One electron on the bare nuclei of C₅H₃NO (SMILES C#Cc1ncco1)

The 10 nuclei of C₅H₃NO are fixed by this idealized Z-matrix, in bohr and degrees:
C1
C2 C1 2.25
C3 C2 2.7 C1 180
N4 C3 2.5 C2 127
C5 N4 2.6 C3 103 C2 180
C6 C5 2.6 N4 110 C3 0
O7 C6 2.6 C5 108 N4 0
H8 C1 2 C2 180
H9 C5 2.05 N4 122 C3 180
H10 C6 2.05 C5 135 N4 180
One nonrelativistic electron in ℝ³ has H = −½Δ − Σ Zᵢ/rᵢ in atomic units. We enclose the deepest levels of this ion, C₅H₃NO⁴⁷⁺.

Bounds are rounded outwards (lower ones down, upper ones up). Percentages come from the printed numbers.

Near a nucleus Z, the other 9 attract by Φ + U₁ + U₂ + …, where the multipole Uₗ has the angular mean square (Mₗrˡ)²/(2l+1), so M₁ is the field. Its 1s level should be near e = −Z²/2 − Φ. Distances are shown rounded, but all sums use them unrounded.
C1: Φ = 6/2.25 + 6/4.95 + 7/6.76 + 6/8.88 + 6/8.81 + 8/6.54 + 1/2 + 1/10.7 + 1/10.5 ≈ 8.184, so e ≈ −26.184. The fields, 1.2 from C2, 0.25 from H8, 0.24 from C3, 0.19 from O7 and 5 more, combine to M₁ = 1.67; M₂ = 0.763 and M₃ = 0.189.
C2: Φ = 6/2.25 + 6/2.7 + 7/4.65 + 6/6.65 + 6/6.61 + 8/4.50 + 1/4.25 + 1/8.54 + 1/8.38 ≈ 10.454, so e ≈ −28.454. The fields, 1.2 from C1, 0.82 from C3, 0.40 from O7, 0.32 from N4 and 5 more, combine to M₁ = 0.515; M₂ = 0.991 and M₃ = 0.106.
C3: Φ = 6/4.95 + 6/2.7 + 7/2.5 + 6/3.99 + 6/4.05 + 8/2.57 + 1/6.95 + 1/5.96 + 1/5.97 ≈ 12.812, so e ≈ −30.812. The fields, 1.2 from O7, 1.1 from N4, 0.82 from C2, 0.38 from C5 and 5 more, combine to M₁ = 0.924; M₂ = 0.742 and M₃ = 0.367.
N4: Φ = 6/6.76 + 6/4.65 + 6/2.5 + 6/2.6 + 6/4.26 + 8/4.29 + 1/8.69 + 1/4.08 + 1/6.29 ≈ 10.676, so e ≈ −35.176. The fields, 0.96 from C3, 0.89 from C5, 0.43 from O7, 0.33 from C6 and 5 more, combine to M₁ = 2.03; M₂ = 0.514 and M₃ = 0.235.
C5: Φ = 6/8.88 + 6/6.65 + 6/3.99 + 7/2.6 + 6/2.6 + 8/4.21 + 1/10.9 + 1/2.05 + 1/4.30 ≈ 10.795, so e ≈ −28.795. The fields, 1.0 from N4, 0.89 from C6, 0.45 from O7, 0.38 from C3 and 5 more, combine to M₁ = 1.87; M₂ = 0.552 and M₃ = 0.259.
C6: Φ = 6/8.81 + 6/6.61 + 6/4.05 + 7/4.26 + 6/2.6 + 8/2.6 + 1/10.8 + 1/4.19 + 1/2.05 ≈ 10.918, so e ≈ −28.918. The fields, 1.2 from O7, 0.89 from C5, 0.39 from N4, 0.37 from C3 and 5 more, combine to M₁ = 1.93; M₂ = 0.573 and M₃ = 0.275.
O7: Φ = 6/6.54 + 6/4.50 + 6/2.57 + 7/4.29 + 6/4.21 + 6/2.6 + 1/8.44 + 1/6.20 + 1/3.98 ≈ 10.483, so e ≈ −42.483. The fields, 0.91 from C3, 0.89 from C6, 0.38 from N4, 0.34 from C5 and 5 more, combine to M₁ = 1.91; M₂ = 0.499 and M₃ = 0.220.

Cutting space into disjoint balls and their exterior, with Neumann conditions, lowers every level. For a nucleus alone in a ball of radius d, the slopes of hydrogen's regular s and p solutions at Zd give floors, in units of Z²: O (d = 0.7) has its first two levels above −0.503×64 and −0.181×64; N (d = 0.8) has its first two levels above −0.503×49 and −0.181×49; C (d = 0.8) has its first two levels above −0.509×36 and −0.193×36; H (d = 0.6) has no level under −2.557. In C3's ball the others attract by at most Σ Z/(distance − 0.8) ≈ 6/4.15 + 6/1.9 + 7/1.7 + 6/3.19 + 6/3.25 + 8/1.77 + 1/6.15 + 1/5.16 + 1/5.17, which rounds up to 17.6. The exterior's potential is harmonic, so it is lowest on some ball's surface. For each ball, here are that attraction, the floors under its first two levels, and the floor under the potential on its surface.
ball | others | first | second | surface
C1 | 10.7 | −29.1 | −17.7 | −18.2
C2 | 13.9 | −32.3 | −20.9 | −21.4
C3 | 17.6 | −36.0 | −24.6 | −25.1
N4 | 14.1 | −38.8 | −23.0 | −22.9
C5 | 14.5 | −32.9 | −21.5 | −22.0
C6 | 14.7 | −33.1 | −21.7 | −22.2
O7 | 13.3 | −45.5 | −24.9 | −24.8
H10 (the worst H) | 12.2 | −14.8 | – | −13.9
So at most 7 levels lie under ρ = −25.1, set by C3's surface, and the ground energy is at least −45.5, against −1152 for the united atom.

With that count, Temple's lower bound lies about σ²/(−25.1 − e) under the energy of a trial function with variance σ². A plain 1s has σ² ≈ M₁²/Z² + 9M₂²/2Z⁴ + 45M₃²/Z⁶. The factor 1 + Σ Uₗ(1/(lZ²) + r/((l+1)Z)), over l ≤ L, cancels those multipoles and gains about 9M₁²/4Z⁴ + 15M₂²/2Z⁶ + 525M₃²/8Z⁸.
C1: σ² ≈ 1.67²/36 + 0.763²/288 + 0.189²/1037 ≈ 0.080, and with every remainder bounded it is at most 0.081, costing 0.081/1.08 = 0.075. Polarizing gains 0.0048 + 9.4×10⁻⁵ + 1.4×10⁻⁶, and leaves σ² ≤ 0.0033, 0.00038, 0.00030 for L = 1, 2, 3.
C2: σ² ≈ 0.515²/36 + 0.991²/288 + 0.106²/1037 ≈ 0.011, and with every remainder bounded it is at most 0.011, costing 0.011/3.35 = 0.0033. Polarizing gains 0.00046 + 0.00016 + 4.4×10⁻⁷, and leaves σ² ≤ 0.0037, 4.1×10⁻⁵, 3.8×10⁻⁵ for L = 1, 2, 3.
C3: σ² ≈ 0.924²/36 + 0.742²/288 + 0.367²/1037 ≈ 0.026, and with every remainder bounded it is at most 0.027, costing 0.027/5.71 = 0.0047. Polarizing gains 0.0015 + 8.9×10⁻⁵ + 5.3×10⁻⁶, and leaves σ² ≤ 0.0023, 0.00020, 4.4×10⁻⁵ for L = 1, 2, 3.
N4: σ² ≈ 2.03²/49 + 0.514²/534 + 0.235²/2614 ≈ 0.085, and with every remainder bounded it is at most 0.085, costing 0.085/10.1 = 0.0084. Polarizing gains 0.0039 + 1.7×10⁻⁵ + 6.3×10⁻⁷, and leaves σ² ≤ 0.00077, 0.00015, 0.00012 for L = 1, 2, 3.
C5: σ² ≈ 1.87²/36 + 0.552²/288 + 0.259²/1037 ≈ 0.098, and with every remainder bounded it is at most 0.100, costing 0.100/3.70 = 0.027. Polarizing gains 0.0061 + 4.9×10⁻⁵ + 2.6×10⁻⁶, and leaves σ² ≤ 0.0019, 0.00041, 0.00033 for L = 1, 2, 3.
C6: σ² ≈ 1.93²/36 + 0.573²/288 + 0.275²/1037 ≈ 0.10, and with every remainder bounded it is at most 0.11, costing 0.11/3.82 = 0.029. Polarizing gains 0.0065 + 5.3×10⁻⁵ + 3.0×10⁻⁶, and leaves σ² ≤ 0.0021, 0.00047, 0.00037 for L = 1, 2, 3.
O7: σ² ≈ 1.91²/64 + 0.499²/910 + 0.220²/5825 ≈ 0.057, and with every remainder bounded it is at most 0.058, costing 0.058/17.4 = 0.0033. Polarizing gains 0.0020 + 7.1×10⁻⁶ + 1.9×10⁻⁷, and leaves σ² ≤ 0.00036, 4.1×10⁻⁵, 3.0×10⁻⁵ for L = 1, 2, 3.

Lehmann's method treats the 7 functions together: if (H−λ)(H−ρ) is negative on the span of m of them, m levels lie between λ and ρ. Terms between sites are bounded by Cauchy–Schwarz. This and Ritz's upper bounds take 0.9 s of interval arithmetic. The table has each level's enclosure without polarization, its widths before rounding as L grows, and the best enclosure.
level | near | L=0 | widths at L=1, 2, 3 | best | width/Φ
1 | O7 | [−42.4868, −42.4834] | 2×10⁻⁵, 2×10⁻⁶, 1×10⁻⁶ | [−42.485476, −42.485474] | 2×10⁻⁵%
2 | N4 | [−35.1849, −35.1764] | 7×10⁻⁵, 1×10⁻⁵, 1×10⁻⁵ | [−35.180365, −35.180354] | 0.0001%
3 | C3 | [−30.8169, −30.8122] | 0.0004, 3×10⁻⁵, 8×10⁻⁶ | [−30.813818, −30.813809] | 7×10⁻⁵%
4 | C6 | [−28.946, −28.917] | 0.0005, 0.0001, 0.0001 | [−28.9243, −28.9241] | 0.002%
5 | C5 | [−28.823, −28.795] | 0.0005, 0.0001, 9×10⁻⁵ | [−28.80173, −28.80162] | 0.001%
6 | C2 | [−28.4570, −28.4536] | 0.001, 1×10⁻⁵, 1×10⁻⁵ | [−28.45425, −28.45423] | 0.0002%
7 | C1 | [−26.259, −26.184] | 0.003, 0.0003, 0.0003 | [−26.1895, −26.1891] | 0.005%

The C levels spread over at least 4.62, from C3 up to C1. To more digits C6's e is in [−28.9176073, −28.9176072], so level 4 lies between 0.00649 and 0.00670 below it. The balls' −45.5 was 7.1% too low.